A strict-correlation bound on the ground state of six electrons hopping on 12 sites of a triangular lattice

A finite lattice model has six spin-polarized electrons, at most one per site. Along two unit vectors at 60°, the sites are A (2,0), B (3,0), C (1,1), D (2,1), E (0,2), F (1,2), G (0,3), H (1,3), J (2,3), K (1,4), L (1,5), M (2,5):

    A B
   C D
  E F
   G H J
      K
       L M

The softened Coulomb pair energy 120/√(r² + 2) is rounded to w = 69, 54, 49, 40, 36, 32, 31, 28, 26, 25, 23 at squared distances r² = 1, 3, 4, 7, 9, 12, 13, 16, 19, 21, 25. A trap 7r² around H gives the rounded site energies v = A 49, B 49, C 28, D 21, E 21, F 7, G 7, H 0, J 7, K 7, L 28, M 49. With n_i counting the particles on site i, the Hamiltonian is Ĥ = T + Σ v_i n_i + W, where W is the total repulsion and T hops with amplitude −t = −15 along the bonds AB, AC, AD, BD, CD, CE, CF, DF, EF, EG, FG, FH, GH, HJ, HK, JK, KL, LM. E₀ is its lowest eigenvalue.

Bounds are rounded outwards (lower ones down, upper ones up). Gaps come from the printed numbers.

The pair energies are
   B  C  D  E  F  G  H  J  K  L  M
A 69 69 69 49 54 40 40 36 31 25 23
B    54 69 40 49 36 40 40 32 26 25
C       69 69 69 54 49 40 36 28 25
D          54 69 49 54 49 40 31 28
E             69 69 54 40 40 31 26
F                69 69 54 49 36 31
G                   69 49 54 40 32
H                      69 69 49 40
J                         69 54 49
K                            69 54
L                               69

Upper bounds. Without hopping, the best configuration (list of occupied sites) is BEGJLM, with repulsion 626 and site energy 161, so E₀ ≤ 787. A trial vector from diagonalizing 924 states gives E₀ ≤ 691.60, with ⟨n⟩ = A 0.28, B 0.68, C 0.55, D 0.23, E 0.38, F 0.20, G 0.66, H 0.34, J 0.56, K 0.43, L 0.74, M 0.96 (rounding makes them total 6.01). Gaps are relative to the 95.40 that hopping gains.

Lower bounds. For any potential u, Ĥ = (T + Σ (v_i + u_i) n_i) + (W − Σ u_i n_i). The first part describes free fermions, and is at least the sum of its lowest filled levels, which are rounded down here. The second is classical, and is at least its minimum over the 924 configurations.
1. Take u = 0. The filled levels sum to −41.17 − 21.96 − 3.05 + 10.77 + 17.68 + 23.85 = −13.88. The classical minimum is 600, at ABEGLM. So E₀ ≥ 586.12 (gap 111%).
2. Take u = −v, which leaves bare hopping. The filled levels sum to −53.59 − 36.22 − 25.31 − 14.54 − 1.97 + 5.55 = −126.08. The classical minimum is 626 + 161 = 787, at BEGJLM. So E₀ ≥ 660.92 (gap 32%).
3. Take the mean field of the trial occupations, Σ_{j≠i} w_ij ⟨n_j⟩, rounded and shifted: u = (48, 11, 51, 88, 60, 109, 55, 105, 73, 89, 39, 0). The filled levels sum to 34.34 + 39.22 + 46.96 + 59.74 + 67.27 + 75.17 = 322.70. The classical minimum is 705 − 429 = 276, at ADEHKL (tied with ADFHKL). So E₀ ≥ 598.70 (gap 97%).
4. Maximize over u, which is Kohn–Sham theory with the strictly correlated functional, and round: u = (12, 5, 35, 49, 36, 68, 51, 67, 52, 59, 31, 0). The filled levels sum to 11.23 + 26.33 + 34.00 + 41.18 + 56.66 + 64.63 = 234.03. The classical minimum is 642 − 195 = 447, at ADEHLM (tied with 11 others). So E₀ ≥ 681.03 (gap 11%).

Before u is rounded, mixtures of the free ground states and of the classical minima share one density, A 0.32, B 0.68, C 0.52, D 0.25, E 0.44, F 0.23, G 0.56, H 0.38, J 0.52, K 0.46, L 0.70, M 0.94 (uncertified). The determinant of the filled levels is itself a trial state, with energy at most 694.0. The gap of 10.57 has two sources: the trial vector lies 1.52 above step 4's sum of levels and 9.05 above its classical minimum. Eight of the vector's likeliest configurations are
configuration | repulsion W | Σu | W − Σu above its minimum | probability
BCGJLM | 621 | 174 | 0 | 0.075
BCGHLM | 636 | 189 | 0 | 0.042
BCGJKM | 649 | 202 | 0 | 0.036
BCGKLM | 634 | 181 | 6 | 0.028
ACGJLM | 633 | 181 | 5 | 0.027
BEGJLM | 626 | 175 | 4 | 0.026
BCEJLM | 616 | 159 | 10 | 0.024
BCEHLM | 625 | 174 | 4 | 0.023

Changing the hopping, with u optimized anew and each gap relative to that hopping's gain:
t | E₀ ≥, with u = 0 | E₀ ≥, best u | E₀ ≤ | gap
1 | 648.5 | 785.403 | 785.842 | 38%
5 | 639.6 | 760.09 | 766.37 | 30%
15 | 586.1 | 681.03 | 691.60 | 11%
50 | 310.9 | 393.41 | 407.36 | 3.7%
100 | −105.3 | −23.27 | −7.08 | 2.0%